Ground-state bootstrap of a Kerr oscillator with one- and two-photon driving

A bosonic mode a has, with no cut-off on the number of quanta,
  H = 0.25a†³a³ − 0.5a†²a² − 3a†a + 3(a† + a) − 0.5(a†² + a²).
Bound its lowest eigenvalue E₀ on both sides.

Bounds, including derived ones, are rounded outwards (lower ones down, upper ones up). Widths and growth factors come from the printed numbers.

Means are taken in a ground state, averaged over complex conjugation, so they are real. The equation of motion is
  [a, H] = 0.75a†²a³ − a†a² − a† − 3a + 3
For y(m, n) = ⟨a†ᵐaⁿ⟩, stationarity is the recursion
  0.75(m − n) y(m + 2, n + 2) + 0.25(m − n)(3m + 3n − 7) y(m + 1, n + 1) + n y(m + 1, n − 1) + 0.25(m − n)(m² + mn + n² − 5m − 5n − 8) y(m, n) − m y(m − 1, n + 1) − 3n y(m, n − 1) + 3m y(m − 1, n) + 0.5n(n − 1) y(m, n − 2) − 0.5m(m − 1) y(m − 2, n) = 0
Some of its first cases, as ⟨[O, H]⟩ = 0, are
  O = a: 0.75⟨a†²a³⟩ − ⟨a†a²⟩ − 4⟨a⟩ + 3 = 0
  O = a²: 1.5⟨a†²a⁴⟩ − 0.5⟨a†a³⟩ − 7⟨a²⟩ − 2⟨a†a⟩ + 6⟨a⟩ − 1 = 0
  O = a†a²: 0.75⟨a†³a⁴⟩ + 0.5⟨a†²a³⟩ + ⟨a³⟩ − 6⟨a†a²⟩ − 3⟨a²⟩ + 6⟨a†a⟩ − ⟨a⟩ = 0
  O = a³: 2.25⟨a†²a⁵⟩ + 1.5⟨a†a⁴⟩ − 10.5⟨a³⟩ − 3⟨a†a²⟩ + 9⟨a²⟩ − 3⟨a⟩ = 0
No operator lowers the ground energy, so ⟨O†[H, O]⟩ ≥ 0:
  O = a: −0.75⟨a†³a³⟩ + ⟨a†²a²⟩ + ⟨a²⟩ + 3⟨a†a⟩ − 3⟨a⟩ ≥ 0
  O = a†: 0.75⟨a†³a³⟩ + 1.25⟨a†²a²⟩ − ⟨a²⟩ − 5⟨a†a⟩ + 3⟨a⟩ − 3 ≥ 0
  O = a†a: 2⟨a²⟩ − 3⟨a⟩ ≥ 0
  O = a²: −1.5⟨a†⁴a⁴⟩ + 0.5⟨a†³a³⟩ + 2⟨a†a³⟩ + 7⟨a†²a²⟩ − 6⟨a†a²⟩ + ⟨a²⟩ ≥ 0
  O = a†²: 1.5⟨a†⁴a⁴⟩ + 11.5⟨a†³a³⟩ − 2⟨a†a³⟩ + 8⟨a†²a²⟩ + 6⟨a†a²⟩ − 5⟨a²⟩ − 31⟨a†a⟩ + 12⟨a⟩ − 14 ≥ 0

For a short certificate, H equals −25.3 + v†Gv, where the positive pivots of G's Gaussian elimination show that it is a sum of squares:
  v = (a†a², a†a, a, a†, 1), G = [0.25, 0, −0.6385, 0, 0.637; 0, 0.527, −0.926, 0.289, −3.49; −0.6385, −0.926, 3.285, −0.5, 4.59; 0, 0.289, −0.5, 0.168, −1.879; 0.637, −3.49, 4.59, −1.879, 25.132], pivots ≈ 0.25, 0.53, 0.027, 0.0073, 0.12
So E₀ ≥ −25.3.

By themselves, squares O†O with O above degree 3 add nothing, since their leading terms can't cancel. They count in the rows that impose both ⟨O†O⟩ ≥ 0 and ⟨O†[H, O]⟩ ≥ 0. The table has the least and greatest ⟨H⟩ that the constraints allow, for all O up to a degree, from exactly checked semidefinite duals. The width between them is relative to 3.75, the best upper bound's gain over the best coherent state, whose energy is about −20.632.

constraints | free moments | lower | upper | width | seconds
squares only | 15 | −24.38594 | none | — | 0.02
both, degree 3 | 17 | −24.38592 | −22.81 | 0.42 | 0.06
both, degree 4 | 22 | −24.3858027 | −24.359 | 0.0071 | 0.1
both, degree 5 | 27 | −24.38579565 | −24.38579532 | 8.8×10⁻⁸ | 0.2

A trial state with 70 oscillator states gives E₀ ≤ −24.38579560. With constraints left out at degree 4, each bound's distance from the opposite end of the best interval, [−24.38579565, −24.38579560], grows by the factor in brackets:

restriction | lower | upper
O above degree 3 only annihilates | −24.385859 (×8.9) | −23.03 (×51)
O above degree 3 has at most one creation operator | −24.385851 (×7.8) | −23.57 (×30)
⟨O†[H, O]⟩ ≥ 0 only to degree 3, stationarity kept | −24.385828 (×4.6) | −23.99 (×15)
⟨O†O⟩ only to degree 3 | −24.385850 (×7.7) | −23.91 (×18)

With ⟨H⟩ at most the trial state's energy, the constraints bound other means, beside uncertified values.

mean of | certified at degree 4 | an optimum with squares only
a†a | [4.27643, 4.27646] | 4.28
a†²a² | [15.22415, 15.22429] | 15.22
a† + a | [−3.91629, −3.91626] | −3.92
a†² + a² | [6.32752, 6.32757] | 6.33

The best coherent state, rounded to a = −1.9, gives E₀ ≤ −20.594. On the Fock states |2⟩, |3⟩, |4⟩, |5⟩, |6⟩,
  H = [−7, 3√3, −√3, 0, 0; 3√3, −10.5, 6, −√5, 0; −√3, 6, −12, 3√5, −0.5√30; 0, −√5, 3√5, −10, 3√6; 0, 0, −0.5√30, 3√6, −3],
and the vector (0.33, −0.73, 1, −0.84, 0.43) gives E₀ ≤ −23.71. The ratio ⟨a†²a²⟩/⟨a†a⟩² is in [0.8324, 0.8325], so the number distribution is narrower than Poisson's. The variance of a + a† is in [0.5430, 0.5434], below the vacuum's 1.